Three spinless fermions in a double well, in one dimension

Three spinless fermions (ħ = m = 1) move in the continuum on the whole line, in the potential v(x) = −4 exp(−(x + 1.25)²) − 5 exp(−(x − 1.25)²). They have the Gaussian repulsion w(r) = 2 exp(−4r²). E is the lowest level, and E′ the second level.

Bounds, including those on v, orbital energies and Onsager's cost, are rounded outwards (lower ones down, upper ones up). Gaps come from the printed numbers.

Cutting the line at ±9 with Neumann conditions can only lower E, and v ≥ −0.001 outside. With one, two or three particles out there, their repulsion dropped and the rest bounded as below, the energy is at least −6.496 − 0.001 = −6.497, −3.662 − 2 × 0.001 = −3.664 or −3 × 0.001 = −0.003. So a lower bound for |x| < 9 holds on the whole line, up to −6.497.

Inside the cuts, orbitals 1 to 5 have energies of at least −3.6614, −2.8415, −1.5105, −0.6734, 0.0008. Dropping w gives E ≥ −3.6614 − 2.8415 − 1.5105 = −8.0134.

Onsager: w is positive definite, so the three particles with countercharges 0.6 and 0.7 at −1.25 and 1.25 have energy ≥ 0, self-terms included. In place of their repulsion, v gains 0.6w(|x + 1.25|) + 0.7w(|x − 1.25|), at a cost of ½(3 + 0.6² + 0.7²)w(0) + 0.42w(2.5) ≤ 3.851. The new levels inside the cuts give E ≥ −2.871 − 2.183 − 1.243 − 3.851 = −10.148, worse than dropping w.

A preliminary trial state gives E ≤ −7.81. Bazley's inequality w ≥ P[P(w + c)⁻¹P]⁻¹P − c holds for any projection P and shift c > 0. If P keeps the orbital products with energy under the cutoff −7.81 + 3c, all others stay at or above −7.81, and a finite matrix gives the bound. Projected singly, the pairs in the orbitals (1,2,3), even or odd under exchange, would trade means for harmonic means:
pair | number | ⟨w⟩ | 1/⟨1/(w + 0.3)⟩ − 0.3
(1,2) odd | 1 | 0.041 − 0.032 ≈ 0.009 | 0.004
(1,3) odd | 1 | 0.387 − 0.245 ≈ 0.142 | 0.058
(2,3) odd | 1 | 0.180 − 0.123 ≈ 0.057 | 0.022
First order is about −8.0134 + 0.009 + 0.142 + 0.057 ≈ −7.805. The cutoff −6.91 keeps two states and gives −7.925. The best trial state's main configurations in the first eight orbitals have these uncertified weights.
orbitals | energy | in that matrix's lowest state | in the best trial state (hard-wall orbitals)
(1,2,3) | −3.6614 − 2.8415 − 1.5105 = −8.0134 | 0.9999 | 0.9968
(1,2,5) | −3.6614 − 2.8415 + 0.0008 = −6.5021 | left out | 0.0004
(1,3,4) | −3.6614 − 1.5105 − 0.6734 = −5.8453 | left out | 0.0004
(2,3,4) | −2.8415 − 1.5105 − 0.6734 = −5.0254 | left out | 0.0003
(1,2,4) | −3.6614 − 2.8415 − 0.6734 = −7.1763 | 0.0001 | 0.0002
all others | – | under 0.0005 | 0.0019

Rayleigh–Ritz with walls at ±9 gives upper bounds, and gaps are relative to w's effect, 0.194.
c | cutoff | Neumann states | lower | upper | gap | time
0.3 | −6.91 | 2 | −7.93 | −7.80 | 67% | 30 ms
0.5 | −6.31 | 5 | −7.904 | −7.806 | 51% | 30 ms
1 | −4.81 | 17 | −7.873 | −7.809 | 33% | 40 ms
2 | −1.81 | 117 | −7.846 | −7.813 | 17% | 50 ms
3 | 1.19 | 375 | −7.835 | −7.816 | 9.8% | 0.11 s
5 | 7.19 | 1402 | −7.8256 | −7.8192 | 3.3% | 1.1 s
With fewer states, Neumann cuts at ±2 give −8.684 inside but only −10.029 outside, and walls there give −5.984. Neumann cuts at ±4 give −7.826 inside and −6.499 outside, and walls there give −7.817. Altogether −7.8256 ≤ E ≤ −7.8192.

The same method encloses the other state.
state | bound without w (inside the cuts) | main orbitals and weight | lower | upper | minus E
second level | −7.1763 | (1,2,4), 99% | −7.0128 | −7.0073 | [0.8064, 0.8183]

Other repulsions give:
w | E | E′ − E
0.2 exp(−4r²) | [−7.99288, −7.99262] | [0.83458, 0.83507]
0.5 exp(−4r²) | [−7.9636, −7.9620] | [0.8299, 0.8329]
exp(−4r²) | [−7.9176, −7.9123] | [0.8205, 0.8305]
3 exp(−4r²) | [−7.760, −7.726] | [0.768, 0.830]